Magnetization steps of spins 1/2 and 3/2 on a ring of 10 with a dangling site on each vertex

Sites 1…10 have spin s = 1/2; sites 11…20 have spin s = 3/2. H = Σ J Sᵢ·Sⱼ over 20 bonds:
J = 2 on 1–2, 1–10, 2–3, 3–4, 4–5, 5–6, 6–7, 7–8, 8–9, 9–10
J = 1 on 1–11, 2–12, 3–13, 4–14, 5–15, 6–16, 7–17, 8–18, 9–19, 10–20
Bound the lowest energy E(S) of each total spin. With M the total Sᶻ, which M are provably the ground state's in H − hM?

Bounds on E(S) are rounded outwards (lower ones down, upper ones up), and the largest ε is rounded up. Gaps, steps and percentages come from the printed numbers.

The polarized state has E(20) = 10×0.5 + 10×0.75 = 12.5. A magnon Σ uᵢS⁻ᵢ lowers this by ε if εuᵢ = Σⱼ J sⱼ(uᵢ − uⱼ). Here Σⱼ J sⱼ is 3.5 on {1…10} and 0.5 on {11…20}, which leads to ε(ε − 2)(ε² − 6ε + 2)(ε⁴ − 7ε³ + (25/2)ε² − 4ε + 1/4)²(ε⁴ − 9ε³ + (43/2)ε² − 10ε + 5/4)² = 0. The largest ε is the top root of ε² − 6ε + 2, just under 5.6458. With each spin split into 2s spins 1/2, magnons are bosons whose hard cores and SᶻSᶻ repulsion (J > 0) only raise the energy, so E(20 − k) ≥ 12.5 − 5.6458k, and ε is the saturation field.

For S = 16, split H − 2M into solvable pieces and their symmetry images, whose minima add up to a lower bound. S(A) sums the spins on the sites A, and a ⊗ b → c gives the sizes of two spins and of their sum. M′ is a piece's own M:
  S₁·S₁₁ − 2M′ is least at 1/2 ⊗ 3/2 → 1: −1.25 − 2×1 = −3.25; likewise S₂·S₁₂, S₃·S₁₃, S₄·S₁₄, S₅·S₁₅, S₆·S₁₆, S₇·S₁₇, S₈·S₁₈, S₉·S₁₉ and S₁₀·S₂₀
  S₁·S(2,10) is least at 1/2 ⊗ 1 → 1/2: −1 [10 images]
Bonds in several pieces get their full J: 2×1 = 2 on 1–2 (and bonds equivalent by symmetry). The pieces' fields total 2 on every site. The sum is −10×3.25 − 10×1 = −42.5, so at M = S, E(S) ≥ −42.5 + 2S.

A moment bound minimizes ⟨H⟩ requiring only ⟨O†O⟩ ≥ 0 for spin polynomials O of a given degree (at degree 3, scalars and vectors on connected sites), and that S² acts as S(S+1) in the moments used. From degree 2 it also uses two facts about a sector's lowest state: ⟨[H, Sᵢ·Sⱼ×Sₖ]⟩ = 0, and ⟨[O, [H, O]]⟩ ≥ 0 for O = Σ c Sᵢ·Sⱼ. At S = 16 the sizes are 16 (<0.1 s), 913 (4 s) and 1206 (5 s) moments. Certified bounds on E(S), with the pieces retuned for each S:
S | multiplets | magnons ≥ | pieces ≥ | degree 1 ≥ | degree 2 ≥ | degree 3 ≥ | trial ≤
19 | 19 | 6.854 | 6.500 | −17.697 | 6.701 | 6.852 | 6.855
18 | 180 | 1.208 | 0.500 | −20.190 | 1.111 | 1.383 | 1.442
17 | 1140 | −4.438 | −5.500 | −22.196 | −3.876 | −3.528 | −3.429
16 | 5450 | −10.084 | −10.500 | −23.818 | −7.746 | −7.536 | −7.403
15 | 21,014 | −15.729 | −12.500 | −25.145 | −10.485 | −10.313 | −10.166
14 | 68,076 | −21.375 | −14.500 | −26.248 | −12.252 | −11.998 | −11.783
13 | 190,380 | −27.021 | −16.500 | −27.178 | −13.439 | −13.118 | −12.872
12 | 468,345 | −32.667 | −17.500 | −27.971 | −14.288 | −13.959 | −13.705
11 | 1,027,235 | −38.313 | −17.500 | −28.652 | −14.889 | −14.618 | −14.374
10 | 2,028,368 | −43.958 | −17.500 | −29.238 | −15.318 | −15.115 | −14.915
9 | 3,630,672 | −49.604 | −17.500 | −29.745 | −15.655 | −15.492 | −15.317
8 | 5,918,040 | −55.250 | −17.500 | −30.181 | −15.931 | −15.794 | −15.644
7 | 8,806,120 | −60.896 | −17.500 | −30.554 | −16.160 | −16.041 | −15.916
6 | 1.2×10⁷ | −66.542 | −17.500 | −30.871 | −16.349 | −16.245 | −16.141
5 | 1.5×10⁷ | −72.187 | −17.500 | −31.136 | −16.504 | −16.412 | −16.327
4 | 1.7×10⁷ | −77.833 | −17.500 | −31.351 | −16.628 | −16.546 | −16.478
3 | 1.7×10⁷ | −83.479 | −17.500 | −31.521 | −16.725 | −16.649 | −16.596
2 | 1.4×10⁷ | −89.125 | −17.500 | −31.647 | −16.795 | −16.724 | −16.684
1 | 9,618,200 | −94.771 | −17.500 | −31.730 | −16.840 | −16.772 | −16.742
0 | 3,407,964 | −100.416 | −17.500 | −31.771 | −16.862 | −16.794 | −16.771

Relative to the spectrum's width, about 12.5 + 16.771 = 29.271, the worst gaps to the trial energies are 286% for magnons (at S = 0), 13% for pieces (at S = 12), 84% for degree 1 (at S = 19), 2.0% for degree 2 (at S = 12) and 0.87% for degree 3 (at S = 12).

M = S is lowest wherever its trial energy − hS is below the lower bound − hS′ of every other spin S′. That proves these steps below saturation:
  M = 14 between h = −11.783 + 13.118 = 1.335 and −10.313 + 11.783 = 1.47
  M = 15 between h = −10.166 + 11.998 = 1.832 and −7.536 + 10.166 = 2.63
  M = 16 between h = −7.403 + 10.313 = 2.91 and −3.528 + 7.403 = 3.875
  M = 17 between h = −3.429 + 7.536 = 4.107 and 1.383 + 3.429 = 4.812
  M = 18 between h = 1.442 + 3.528 = 4.97 and 6.854 − 1.442 = 5.412
  M = 19 between h = 6.855 − 1.383 = 5.472 and 12.5 − 6.855 = 5.645
The widest of these, at 4/5 of the full M, spans 17% of the saturation field. The table leaves M = 0, 1, 2, 3, 4, 5, 6, 7, 8, 9, 10, 11, 12 and 13 undecided. The graph is bipartite, so Lieb–Mattis gives S = 0 at h = 0 without any numerics.